Twelve quantum particles joined as a prism on a ring of six: bounds from springs

Twelve distinguishable particles of mass 1, except that number 12 has mass 10, move in the three-dimensional continuum at zero total momentum. They are bonded along 1–2, 1–6, 1–7, 2–3, 2–8, 3–4, 3–9, 4–5, 4–10, 5–6, 5–11, 6–12, 7–8, 7–12, 8–9, 9–10, 10–11, 11–12, and H = Σpᵢ²/2mᵢ + Σ_bonds v(r), with ħ = 1. Bound the ground-state energy E for v = ln r and v = r.

Bounds are rounded outwards (lower ones down, upper ones up), and the constants in their formulas in the safe direction. Percentages come from the printed numbers.

If the kinetic energy is at least Σap², with each p conjugate to its bond, then E is at least the sum of the lowest levels e(a) of ap² + v. The naive split divides each particle's 1/2m equally among its bonds. Any springs kr²/2 on the bonds give a split that wastes nothing: if their ground state has ⟨r²⟩ = (3/2)D on a bond, then a = kD²/2 and p = Σₗ⟨rₗ·r⟩pₗ/⟨r²⟩ (optimized Hall–Post). In the tables D, a and e are rounded down in turn, and sums count each bond of a row. For k = 1 the normal modes' z = ω² solve (z − 1)(z − 3)³(z − 5)(10z⁶ − 183z⁵ + 1291z⁴ − 4407z³ + 7447z² − 5598z + 1260) = 0, and are 0.375, 1, 1.48, 2.24, 3, 3, 3, 3.79, 4.59, 5, 5.82, so Σω = ΣD ≈ 18.26.
bonds | naive a | D | a
1–2, 4–5 | 1/6 + 1/6 = 1/3 | 1.07550 | 0.57835
1–6, 5–6 | 1/6 + 1/6 = 1/3 | 1.07203 | 0.57462
1–7, 5–11 | 1/6 + 1/6 = 1/3 | 1.05015 | 0.55140
2–3, 3–4 | 1/6 + 1/6 = 1/3 | 1.07767 | 0.58068
2–8, 4–10 | 1/6 + 1/6 = 1/3 | 1.05462 | 0.55611
3–9 | 1/6 + 1/6 = 1/3 | 1.05479 | 0.55629
6–12 | 1/6 + 1/60 = 11/60 | 0.74004 | 0.27382
7–8, 10–11 | 1/6 + 1/6 = 1/3 | 1.06771 | 0.57000
7–12, 11–12 | 1/6 + 1/60 = 11/60 | 0.75787 | 0.28718
8–9, 9–10 | 1/6 + 1/6 = 1/3 | 1.07735 | 0.58034

For v = ln r, scaling gives e(a) ≥ 1.04433 + (ln a)/2. The best springs obey k ∝ 1/D, solved by iteration (0.1 s) and rounded.
bond | naive e | e at k = 1 | tuned k | D | a | e
1–2 (×2) | 0.4950 | 0.7705 | 0.58 | 1.4002 | 0.5685 | 0.7619
1–6 (×2) | 0.4950 | 0.7673 | 0.61 | 1.3252 | 0.5356 | 0.7321
1–7 (×2) | 0.4950 | 0.7466 | 0.62 | 1.2994 | 0.5234 | 0.7206
2–3 (×2) | 0.4950 | 0.7725 | 0.57 | 1.4183 | 0.5732 | 0.7660
2–8 (×2) | 0.4950 | 0.7509 | 0.59 | 1.3743 | 0.5571 | 0.7518
3–9 | 0.4950 | 0.7510 | 0.59 | 1.3814 | 0.5629 | 0.7570
6–12 | 0.1961 | 0.3966 | 1 | 0.8100 | 0.3280 | 0.4869
7–8 (×2) | 0.4950 | 0.7632 | 0.6 | 1.3463 | 0.5437 | 0.7396
7–12 (×2) | 0.1961 | 0.4205 | 0.97 | 0.8341 | 0.3374 | 0.5010
8–9 (×2) | 0.4950 | 0.7722 | 0.57 | 1.4123 | 0.5684 | 0.7618
Summing over bonds gives E ≥ 8.0133 (naive), 12.6750 (k = 1) and 12.7135 (tuned k). Parabolas α + 0.679 kr²/2 that touch v lie above it, so envelope theory gives Σα + (3/2)Σω ≤ −1.5417 + 21.8404 × √0.679, and E ≤ 16.4552. A Gaussian with variances sD has ⟨H⟩ ≤ 5.4601/s + 9 ln s + 8.6321, so E ≤ 13.1343 at s = 0.607. Write it as exp(−ρ²/4s). Any function of this hyperradius ρ sees at most −0.66184∇² + 18 ln ρ − 22.560 in 33 dimensions, the operator that reproduces those terms, so E ≤ 13.0895.
Thus 12.7135 ≤ E ≤ 13.0895. Relative to ⟨T⟩ = 9, the three splits fall short by 56%, 4.6% and 4.2%, and the envelope misses by 37%. Tuning the springs closes 9% of the gap left at k = 1.

For v = r, scaling gives e(a) ≥ 2.3381 a^(1/3). The best springs obey k ∝ 1/√D, solved by iteration (0.1 s) and rounded.
bond | naive e | e at k = 1 | tuned k | D | a | e
1–2 (×2) | 1.621 | 1.94801 | 0.8 | 1.19824 | 0.57431 | 1.94347
1–6 (×2) | 1.621 | 1.94382 | 0.81 | 1.17354 | 0.55776 | 1.92462
1–7 (×2) | 1.621 | 1.91727 | 0.82 | 1.14787 | 0.54021 | 1.90422
2–3 (×2) | 1.621 | 1.95063 | 0.8 | 1.20250 | 0.57840 | 1.94807
2–8 (×2) | 1.621 | 1.92272 | 0.81 | 1.17295 | 0.55720 | 1.92397
3–9 | 1.621 | 1.92293 | 0.81 | 1.17457 | 0.55874 | 1.92574
6–12 | 1.328 | 1.51827 | 1 | 0.77027 | 0.29665 | 1.55935
7–8 (×2) | 1.621 | 1.93859 | 0.81 | 1.17444 | 0.55862 | 1.92561
7–12 (×2) | 1.328 | 1.54258 | 0.99 | 0.78923 | 0.30832 | 1.57953
8–9 (×2) | 1.621 | 1.95025 | 0.8 | 1.20028 | 0.57626 | 1.94567
Summing over bonds gives E ≥ 28.299 (naive), 33.66894 (k = 1) and 33.67541 (tuned k). Parabolas α + 0.908 kr²/2 that touch v lie above it, so envelope theory gives Σα + (3/2)Σω ≤ 11.895 + 24.949 × √0.908, and E ≤ 35.669. A Gaussian with variances sD has ⟨H⟩ ≤ 6.2372/s + 30.248 √s, so E ≤ 33.773 at s = 0.554. Functions of its hyperradius see at most −0.75603∇² + 5.3056 ρ in 33 dimensions, so E ≤ 33.761.
Thus 33.67541 ≤ E ≤ 33.761. Relative to the best upper bound, the three splits fall short by 16%, 0.27% and 0.25%, and the envelope misses by 5.7%. Tuning the springs closes 7% of the gap left at k = 1.